How strongly is ⁶⁴Zn–⁴He bound?

Let ρ = r/(4.4 Å) > 0 be the scaled separation in ⁶⁴Zn–⁴He, and u = 1/ρ. At rotational quantum number J, in cm⁻¹,

H = −B d²/dρ² + BJ(J + 1)u² + V, B = 0.2312, V = −4.94u⁶ − 33.92u⁸ + 32.48u¹⁰.

B belongs to the reduced mass 3.767 daltons. V was fitted to counterpoise-corrected CCSD(T) energies in a diffuse triple-zeta basis from 4.0 to 8.4 Å (rms error 1% of the depth), so its coefficients are not the true long-range constants. The rounded numbers define H, whose continuum starts at 0.

Bound the lowest energy E at J = 0, and find the highest J at which H has a negative eigenvalue. All claims are about this model, not about experiment.

Bounds, including the tabulated min U and any figure marked "at least" or "at most", are rounded outwards (lower ones down, upper ones up). The percentages below come from the printed numbers.

V is lowest at u = 0.9660 (r = 4.555 Å), so E ≥ −6.753. The harmonic quantum there is 14.81. For any W(u), H = B(−d/dρ + W)(d/dρ + W) + U at J = 0, with U = V − 0.2312(W² + u² dW/du), so E ≥ min U. The wall 32.48u¹⁰ keeps U bounded below only if W has degree at most 5, with a top coefficient of at most 11.9 in size. With a constant and one power, the bounds and their slack (the distance to the best upper bound below, −1.499111) are:

W | min U | slack/zero-point energy (5.25)
4.9 − 6u | −5.7 | 80%
4.4 − 6u² | −4.6 | 59%
3.9 − 6u³ | −3.7 | 42%
3.48 − 6.5u⁴ | −2.9 | 27%
3 − 6.8u⁵ | −2.10 | 11%

The best of these has U ≈ −2.0808 + 9.4330u⁵ + 2.9208u⁶ − 33.9200u⁸ + 21.7893u¹⁰, with minima −2.081 at u = 0 and −2.092 at u = 0.95. Each row below adds the power for which the search found the highest bound (the time is for its last solution alone):

added | W | min U | slack | time
u³ | 2.088 + 4.235u³ − 10.867u⁵ | −1.530 | 0.59% | 200 ms
u² | 2.5557 − 3.072u² + 7.7605u³ − 11.81u⁵ | −1.511 | 0.23% | 500 ms
u | 2.5527 + 0.179u − 3.456u² + 7.9733u³ − 11.8078u⁵ | −1.510 | 0.21% | 100 ms
u⁴ | 1.534749 + 7.735462u − 23.048214u² + 31.054488u³ − 12.420575u⁴ − 9.42915u⁵ | −1.499178 | 0.0013% | 200 ms

From above, ρ^27 exp(−21.5ρ) has ⟨uⁿ⟩ = 43ⁿ(54 − n)!/54!. Its kinetic energy is 2.016 and ⟨V⟩ = −1.679 − 9.451 + 8.083, so E ≤ −1.03. With the same exponential, Ritz's method gives −1.421 with ρ^26 to ρ^29, −1.4910 with ρ^24 to ρ^33, −1.499102 with ρ^17 to ρ^46 and −1.499111 with ρ^11 to ρ^70. The dissociation energy of ⁶⁴Zn–⁴He thus lies in [1.499111, 1.499178] cm⁻¹, at least 22.1% of the well's depth. The harmonic level, min V plus half the quantum or 0.652, is too high by at least 2.1.

Rotation unbinds the pair once 0.2312J(J + 1) + U/u² ≥ 0 everywhere. With W = 0, V/u² ≥ −7.47, which rules out J ≥ 6. With W = 2.8386u − 2.0504u² + 5.028u³ + 1.081u⁴ − 11.824u⁵,

U/u² ≈ −2.519 + 3.639u − 11.059u² + 2.348u³ + 19.428u⁴ − 13.724u⁵ − 6.700u⁶ + 5.910u⁷ + 0.157u⁸ ≥ −2.520,

and 0.2312·3·4 = 2.7744 rules out J ≥ 3. At J = 2, 60 powers of ρ give an energy of at most −0.637. So the last bound rotational level of ⁶⁴Zn–⁴He has J = 2.

Gaps and ratios use the printed bounds unless stated. Intermediate decimals and uncertified values are each rounded from full precision, but the harmonic level uses the printed min V and quantum. The final lower bound is that of the W with 6 adjustable terms.